A donor in a parabolic dot and a tilted magnetic field

The dot has frequency 1 along an axis at sin²θ = 0.36 to z, and 4 across it, and B = 2 lies along z. In effective atomic units and without spin, H = ½(p + A)² + 5.3x² + 8y² + 3.2z² − 7.2xz − 1/r, with A = (−y, x, 0). Enclose E, the lowest level with even parity under inversion, in the 3D continuum.

Bounds, including intermediate ones, are rounded outwards (lower ones down, upper ones up). Gaps and percentages come from the printed numbers.

Expanded, H = H₀ − 1/r with H₀ = ½p² + 5.8x² + 8.5y² + 3.2z² − 7.2xz + L_z. Its normal modes have Ω⁶ − 37Ω⁴ + 313.6Ω² − 256 = 0, or Ω = 0.9550, 3.368 and 4.974. So its spectrum in the sector starts at E₀ ≈ 4.649.

By the diamagnetic inequality, 0.2(p + A)² − 1/r ≥ −0.5/0.4. The rest of H is at least 3.555, so E ≥ 2.305. Giving 0.2p² to the attraction puts its level n = 1 at −0.5/0.4. Then H₀ − 0.2p² has Ω⁶ − 23Ω⁴ + 109.744Ω² − 38.8608 = 0, or Ω = 0.6201, 2.476 and 4.060, so it's at least 3.578. Together, E ≥ 2.328. From above, the trial function e^(−λr) with nℓ, m = 1s, 0 has ⟨H⟩ = 0.5λ² − λ + 17.5/λ², and λ = 2.7 gives E ≤ 3.346.

To prove E ≥ ε, show that H − ε has no negative eigenvalue. For a share t of the kinetic energy, write H − ε = [t(p² + λ²)/2 − 1/r] + W. The bracket is diagonal in the Sturmians, which are Coulomb functions with the common exponent λ and ⟨1/r⟩ = 1. Its entries are tλn − 1, with n = radial nodes + ℓ + 1, so only the first few are negative. If W ≥ 0, then W ≥ WP(PWP)⁻¹PW for any projector P (Aronszajn), and with P on a few Sturmians that leaves a finite matrix. For one function φ, with w = ⟨s, Wφ⟩ on each Sturmian s, the determinant changes sign, so that one negative eigenvalue is lifted, if ⟨φ, Wφ⟩ + Σw²/(tλn − 1) < 0. Sturmians left out of a table have w = 0.

Take t = 0.242, λ = 3.5 and ε = 2.553. Then H₀ − 0.121p² has Ω⁶ − 28.53Ω⁴ + 177.71Ω² − 95.314 = 0, or Ω = 0.76897, 2.8535 and 4.4493, so it's at least 4.0358. That is at least ε + tλ²/2 = 4.03525, so W ≥ 0. For the single Sturmian φ with nℓ, m = 1s, 0, which L_z annihilates,
  Wφ = [2.653/r − 8.678 + 5.8x² + 8.5y² + 3.2z² − 7.2xz]φ.
The table has each operator's element between s and φ at λ = 1. By scaling, w is their sum with the weights −8.678/3.5 ≈ −2.4794, 5.8/3.5³ ≈ 0.13528, 8.5/3.5³ ≈ 0.19825, 3.2/3.5³ ≈ 0.074636 and −7.2/3.5³ ≈ −0.16793, plus 2.653 for s = φ.
s (nℓ, m) | overlap | x² | y² | z² | xz | w | tλn − 1 | w²/(tλn − 1)
1s, 0 | 1 | 1 | 1 | 1 | 0 | 0.5818 | −0.153 | −2.212
2s, 0 | −√2/2 | −3√2/2 | −3√2/2 | −3√2/2 | 0 | 0.8873 | 0.694 | 1.134
3s, 0 | 0 | √3 | √3 | √3 | 0 | 0.7070 | 1.541 | 0.3244
3d, 2 | 0 | 3/2 | −3/2 | 0 | 0 | −0.09446 | 1.541 | 0.0058
3d, 1 | 0 | 0 | 0 | 0 | −3/2 | 0.2519 | 1.541 | 0.04118
3d, 0 | 0 | −√6/2 | −√6/2 | √6 | 0 | −0.2257 | 1.541 | 0.03306
3d, −1 | 0 | 0 | 0 | 0 | 3/2 | −0.2519 | 1.541 | 0.04118
3d, −2 | 0 | 3/2 | −3/2 | 0 | 0 | −0.09446 | 1.541 | 0.0058
4s, 0 | 0 | −1/2 | −1/2 | −1/2 | 0 | −0.2041 | 2.388 | 0.01744
4d, 2 | 0 | −√6/4 | √6/4 | 0 | 0 | 0.03856 | 2.388 | 6.2e-4
4d, 1 | 0 | 0 | 0 | 0 | √6/4 | −0.1028 | 2.388 | 0.0044
4d, 0 | 0 | 1/2 | 1/2 | −1 | 0 | 0.09213 | 2.388 | 0.0036
4d, −1 | 0 | 0 | 0 | 0 | −√6/4 | 0.1028 | 2.388 | 0.0044
4d, −2 | 0 | −√6/4 | √6/4 | 0 | 0 | 0.03856 | 2.388 | 6.2e-4
The last column and ⟨φ, Wφ⟩ = 0.5818 add up to −0.014 < 0. That lifts the bracket's only negative entry, so E ≥ 2.553.

Now P takes all Sturmians with n ≤ N. The upper bound is Rayleigh–Ritz's in the same shells, with its own λ, and both are checked in interval arithmetic.
N | functions | λ | t | lower | upper | gap/binding | seconds, given λ
1 | 1 | 3.5 | 0.242 | 2.553 | 3.35 | 0.40 | 0.04
2 | 2 | 4.5 | 0.164 | 2.582 | 2.96 | 0.19 | 0.04
3 | 8 | 4 | 0.194 | 2.610 | 2.738 | 0.064 | 0.04
5 | 29 | 4 | 0.1918 | 2.6348 | 2.6476 | 0.0064 | 0.07
7 | 72 | 6 | 0.0984 | 2.63874 | 2.6407 | 9.8e-4 | 0.1
10 | 190 | 6 | 0.09837 | 2.639355 | 2.639442 | 4.3e-5 | 0.9
14 | 504 | 8 | 0.05841 | 2.6393809 | 2.6393836 | 1.3e-6 | 7
With E₀ ≈ 4.648697301, the binding energy obeys 2.0093137 ≤ E₀ − E ≤ 2.0093165, and relative gaps use its lower end. The earlier lower bounds fall short of the best upper one by 17% (diamagnetic inequality), 15% (shared kinetic energy) and 4.3% (one-function projection). For a host like ZnO (mass 0.27, permittivity 8) the energy unit is 115 meV, so this level lies about 231 meV below E₀ at 535 T.

Keeping only the lowest angular momenta, at N = 10 and the same λ, with t searched afresh:
max ℓ | its weight in ψ at N = 14 (uncertified) | lower | upper
0 | 0.9519 | 2.610 | 2.87
2 | 0.0449 | 2.6367 | 2.664
4 | 0.0029 | 2.63909 | 2.6424
6 | 2.4e-4 | 2.639333 | 2.63977

The best Ritz function's moments (uncertified), with the first trial's in brackets, are ⟨1/r⟩ ≈ 2.28 (2.70), ⟨x²⟩ ≈ 0.149 (0.137), ⟨y²⟩ ≈ 0.103 (0.137), ⟨z²⟩ ≈ 0.190 (0.137), ⟨xz⟩ ≈ 0.0617 (0) and ⟨L_z⟩ ≈ −0.0179 (0).

Other levels, bounded the same way:
sector | level | lower | upper | level − E ≥ | ≤
odd ℓ | 1 | 4.5854 | 4.5878 | 1.9460 | 1.9485

Varying a factor on the confining frequencies:
factor | E₀ | binding at least | at most
0.3 | 1.769 | 1.3490 | 1.3491
0.7 | 3.358 | 1.7498 | 1.7499
1 | 4.649 | 2.0093 | 2.0094
1.4 | 6.407 | 2.3111 | 2.3113